Six protons and seven neutrons in the 0f7/2 shell with a Gaussian force: bounds on the lowest I = 7/2, T = 1/2 level

Six protons and seven neutrons occupy one j = 7/2 orbit, a finite basis of 16 states, as in the simplest model of ⁵³Fe on a ⁴⁰Ca core. In MeV,
H = −2 n₀ − 1.64 n₁ − 1.22 n₂ − 0.93 n₃ − 0.75 n₄ − 0.72 n₅ − 0.65 n₆ − 1.33 n₇,
where n_J counts the pairs of angular momentum J = 0, …, 7 (isospin 1 for even J, 0 for odd). The pair energies come, scaled and rounded, from an attraction ∝ exp(−r²/μ²) that is the same in all partial waves, with μ = 1 in units of the oscillator length. Bound E, the lowest of the three levels with total spin I = 7/2 and isospin T = 1/2.

After allowing for any numerical error, bounds are rounded outwards (lower ones down, upper ones up), and the certificate's collected terms down. Gaps and percentages come from the printed numbers.

⟨H⟩ depends only on the mean n_J ≥ 0, so minimizing it under any conditions that every state obeys bounds E from below. There are 13·12/2 = 78 pairs, so E ≥ 78·(−2) = −156. Written as a sum over pairs, T² fixes Y = n₀ + n₂ + n₄ + n₆ at T(T + 1)/2 + 3·13·11/8 = 54. Likewise I² fixes X = 2 n₁ + 6 n₂ + 12 n₃ + 20 n₄ + 30 n₅ + 42 n₆ + 56 n₇ at I(I + 1) + 13·11·j(j + 1) = 63/4 + 9009/4 = 2268. These sum rules give −110.22, at n₀ = 32, n₆ = 22 and n₇ = 24.

The square of the rank-k multipole operator (k = 2, …, 7) can't be negative. Recoupled into pairs, it is G_k = 13 + 2 Σ R_k(J) n_J ≥ 0, with R_k(J) = −8(−1)^J{7/2 7/2 J; 7/2 7/2 k} (a 6j symbol). The isovector one (k ≥ 1) is G′_k = 39 + 2 (Σ_(J even) − 3 Σ_(J odd)) R_k(J) n_J ≥ 0. The three holes form pairs too. In a channel of w = 2J + 1 (singlet) or 3(2J + 1) (triplet) states, reordering the operators counts h_J = n_J + w(1 − 2·13/16) ≥ 0 of them, so n₀ ≥ 15/8, n₁ ≥ 15/8, n₂ ≥ 75/8, n₃ ≥ 35/8, n₄ ≥ 135/8, n₅ ≥ 55/8, n₆ ≥ 195/8 and n₇ ≥ 75/8. The SO(5) quasi-spin Casimir gives n₀ = [(13 − v)(9 − v)/4 + t(t + 1) − 3/4]/8 at seniority v and reduced isospin t. State counting allows (v, t) = (1, 1/2) and (3, 1/2), with n₀ = 3 and 15/8, so n₀ ≤ 3.

Of these 22 inequalities the minimum violates 14. Each step imposes the violated one that raises the bound most. Only the closest runners-up are named, and bounds come from the unrounded minima.
1. Imposing n₀ ≤ 3 gives E ≥ −90.36, at n₀ = 3, n₂ = 203/6, n₆ = 103/6 and n₇ = 24. In its place, G′₃ (which was −78) would give −92.34, G₇ (which was −51) would give −92.55 and G′₇ (which was −25) would give −93.43.
2. Imposing n₅ ≥ 55/8 gives E ≥ −83.34, at n₀ = 3, n₂ ≈ 28.87, n₅ = 55/8, n₆ ≈ 22.13 and n₇ = 137/8. In its place, G′₁ (which was −122) would give −85.50, n₃ ≥ 35/8 would give −85.56 and G₇ (which was −25) would give −85.80.
3. Imposing n₃ ≥ 35/8 gives E ≥ −78.54, at n₀ = 3, n₂ ≈ 23.52, n₃ = 35/8, n₅ = 55/8, n₆ ≈ 27.48 and n₇ = 51/4. In its place, n₄ ≥ 135/8 would give −79.15.
4. Imposing n₄ ≥ 135/8 gives E ≥ −74.35, at n₀ = 3, n₂ = 317/24, n₃ = 35/8, n₄ = 135/8, n₅ = 55/8, n₆ = 251/12 and n₇ = 51/4. In its place, G′₃ (which was −24) would give −74.92.
5. Imposing n₆ ≥ 195/8 gives E ≥ −73.09, at n₀ = 3, n₁ = 83/36, n₂ = 39/4, n₃ = 35/8, n₄ = 135/8, n₅ = 55/8, n₆ = 195/8 and n₇ = 94/9. In its place, G′₁ (which was −28) would give −73.23.
Now all 22 hold. For a certificate, subtract the conditions with rounded multipliers, collect terms, and give all 78 pairs the lowest coefficient:
H ≥ H − 0.74556 (3 − n₀) − 0.75926 h₅ − 0.65259 h₃ − 0.38963 h₄ − 0.36333 h₆ − 0.39704 (Y − 54) − 0.0057407 (X − 2268)
≥ 55.7295 − 1.6515 n₀ − 1.6515 n₁ − 1.6515 n₂ − 1.6515 n₃ − 1.6515 n₄ − 1.6515 n₅ − 1.6515 n₆ − 1.6515 n₇
≥ 55.7295 − 78·1.6515 ≥ −73.09.
Leaving out one group at a time, the linear program falls to −74.55 without the hole pairs and to −73.37 without seniority, and can spare the G′_k, the even-rank G_k or the odd-rank G_k.

Trial states in this sector bound E from above. The one of seniority 1, with n_J ≈ 3.00, 2.00, 9.44, 4.67, 17.00, 7.33, 24.56, 10.00, gives E ≤ −72.43. One of greatest G₂, with n_J ≈ 2.62, 2.29, 10.08, 4.45, 16.92, 6.88, 24.38, 10.37, gives E ≤ −72.73. The best I = 7/2, T = 1/2 vector in 16 determinants (20 ms), with n_J ≈ 2.76, 2.25, 9.91, 4.48, 16.95, 6.93, 24.38, 10.34, gives E ≤ −72.76. The best vector's excess of 0.33 MeV over −73.09 comes from the certificate's terms (multiplier times value in the unrounded state), led by 0.74556·0.245 for (3 − n₀) (55%), 0.65259·0.102 for h₃ (20%), 0.75926·0.0559 for h₅ (13%) and 0.38963·0.0759 for h₄ (9%). The other 3% is rounding and smaller terms.

For O of the form a†a†a† (T1) or a†a†a (T2), the three-body terms of O†O + OO† ≥ 0 cancel, which leaves 37 matrix conditions on the n_J, of size ≤ 8. Step 5 satisfies them all, so they gain nothing.
conditions | E ≥ | gap | time
sum rules | −110.22 | 2312% | <1 ms
linear program | −73.09 | 20% | 3 ms
+ T1 | −73.09 | 20% | 30 ms
+ T2 | −73.09 | 20% | 60 ms
Gaps to the upper bound are shares of the 1.62 MeV of binding below −71.14, the mean energy of all T = 1/2 states. So −73.09 ≤ E ≤ −72.76 MeV.

Nearby spins have these numbers of levels, two lower bounds and upper bound.
I | levels | linear program | + T1, T2 | E ≤
1/2 | 1 | −72.34 | −72.34 | −70.76
3/2 | 1 | −72.32 | −72.32 | −71.09
5/2 | 2 | −72.29 | −72.29 | −71.52
7/2 | 3 | −73.09 | −73.09 | −72.76
9/2 | 2 | −72.20 | −72.20 | −71.95
11/2 | 2 | −72.14 | −72.14 | −71.54
13/2 | 2 | −72.02 | −71.97 | −71.10
15/2 | 1 | −71.79 | −71.77 | −71.08
The lowest T = 1/2 level lies at or below −72.76. Run on all 10 possible spins, listed or not, the linear program proves that it has I = 7/2, the least bound among the rest being −72.34 at I = 1/2.